Anisotropic Rabi model with a Kerr term: third level of a sector

A doublet (σz = ±1, σ₊ = σ₋† = |↑⟩⟨↓|) couples to an untruncated oscillator a. In units of a's quantum,
H = a†a + 0.5σz + 0.02a†²a² + 1.5(aσ₊ + a†σ₋) + (a†σ₊ + aσ₋).
Enclose the third-lowest eigenvalue E among the states that H connects to |0,↓⟩ (no quanta).

Bounds are rounded outwards (lower ones down, upper ones up). Gaps come from the printed numbers.

aσ₊ annihilates |0,↓⟩, and a†σ₊ and a†σ₋ alternately generate |0,↓⟩, |1,↑⟩, |2,↓⟩, |3,↑⟩, |4,↓⟩, …. In this chain d(n) = ⟨n|H|n⟩ and β(n) = ⟨n−1|H|n⟩², counting sites from 0.
|2j,↓⟩: d(2j) = 2j − 0.5 + 0.02(2j)(2j−1) = 0.08j² + 1.96j − 0.5, β(2j) = 2.25(2j).
|2j+1,↑⟩: d(2j+1) = (2j+1) + 0.5 + 0.02(2j+1)(2j) = 0.08j² + 2.04j + 1.5, β(2j+1) = 2j+1.
Thus d = −0.5, 1.5, 1.54, 3.62, 3.74, 5.9, 6.1, 8.34, … and β = 0, 1, 4.5, 3, 9, 5, 13.5, 7, ….

For any weight q > 0, a link can lower the energy by at most qψ(n)² + (β/q)ψ(n−1)², by a completed square. So H ≥ diag R, with R(n) = d(n) − q(n) − β(n+1)/q(n+1) and q(0) = 0. For the tail, q(2j) = 0.6(2j) and q(2j+1) = 0.5(2j+1) give
R(2j) = 0.08j² + 1.96j − 0.5 − 0.6(2j) − 2 = 0.08j² + 0.76j − 2.5,
R(2j+1) = 0.08j² + 2.04j + 1.5 − 0.5(2j+1) − 3.75 = 0.08j² + 1.04j − 2.75.
Beyond site 11, R(n) ≥ R(12) = 4.94 ≥ x = 0.383, so there the pivots of H − x, eliminated inwards by p(n) = d(n) − x − β(n+1)/p(n+1), are at least q(n). From q(12) = 7.2, rounding down:
p(11): 13.317 − 27/7.2 → 9.567
p(10): 10.917 − 11/9.567 → 9.767
p(9): 10.557 − 22.5/9.767 → 8.253
p(8): 8.237 − 9/8.253 → 7.146
p(7): 7.957 − 18/7.146 → 5.438
p(6): 5.717 − 7/5.438 → 4.429
p(5): 5.517 − 13.5/4.429 → 2.468
p(4): 3.357 − 5/2.468 → 1.331
p(3): 3.237 − 9/1.331 → −3.525
p(2): 1.157 + 3/3.525 → 2.008
p(1): 1.117 − 4.5/2.008 → −1.125
p(0): −0.883 + 1/1.125 → 0.005
With two negative pivots, Sylvester's law of inertia allows at most two levels below x, so E ≥ 0.383.

Cutting the chain after site 11 can only raise each level (Ritz). At x = 0.386, rounding up:
p(11): 13.314 → 13.314
p(10): 10.914 − 11/13.314 → 10.088
p(9): 10.554 − 22.5/10.088 → 8.324
p(8): 8.234 − 9/8.324 → 7.153
p(7): 7.954 − 18/7.153 → 5.438
p(6): 5.714 − 7/5.438 → 4.427
p(5): 5.514 − 13.5/4.427 → 2.465
p(4): 3.354 − 5/2.465 → 1.326
p(3): 3.234 − 9/1.326 → −3.553
p(2): 1.154 + 3/3.553 → 1.999
p(1): 1.114 − 4.5/1.999 → −1.137
p(0): −0.886 + 1/1.137 → −0.006
Three are negative, so E < 0.386.

Likewise, with more digits and enough sites to converge, for levels 1 to 4:
level | uncoupled | lower | upper
1 | −0.5 | −1.5557 | −1.5556
2 | 1.5 | −0.5600 | −0.5599
3 | 1.54 | 0.3844 | 0.3845
4 | 3.62 | 1.7592 | 1.7593
Levels 2 and 3 stay at least 0.944 apart.

Levels 2 to 4 have the mean spacing D ≈ 1.16. Each row is a separate certificate, whose pivots keep more digits than the worked ones.
last site kept | lower (pivots) | upper (chain cut there) | gap/D | time
2 | −1.63 (tail) | 3.77 | 4.7 | 3 ms
4 | −0.35 (tail) | 1.07 | 1.2 | 3 ms
6 | 0.28 | 0.50 | 0.19 | 4 ms
8 | 0.374 | 0.393 | 0.016 | 4 ms
11 | 0.384437 | 0.384525 | 7.6e-5 | 4 ms
14 | 0.384483664 | 0.384483728 | 5.5e-8 | 4 ms
(tail): set by the least R further out.

The uncertified eigenvector's largest weights are 19% on |4,↓⟩, 18% on |0,↓⟩ and 16% on |5,↑⟩, with ⟨a†a⟩ ≈ 3.02 and ⟨σz⟩ ≈ −0.281.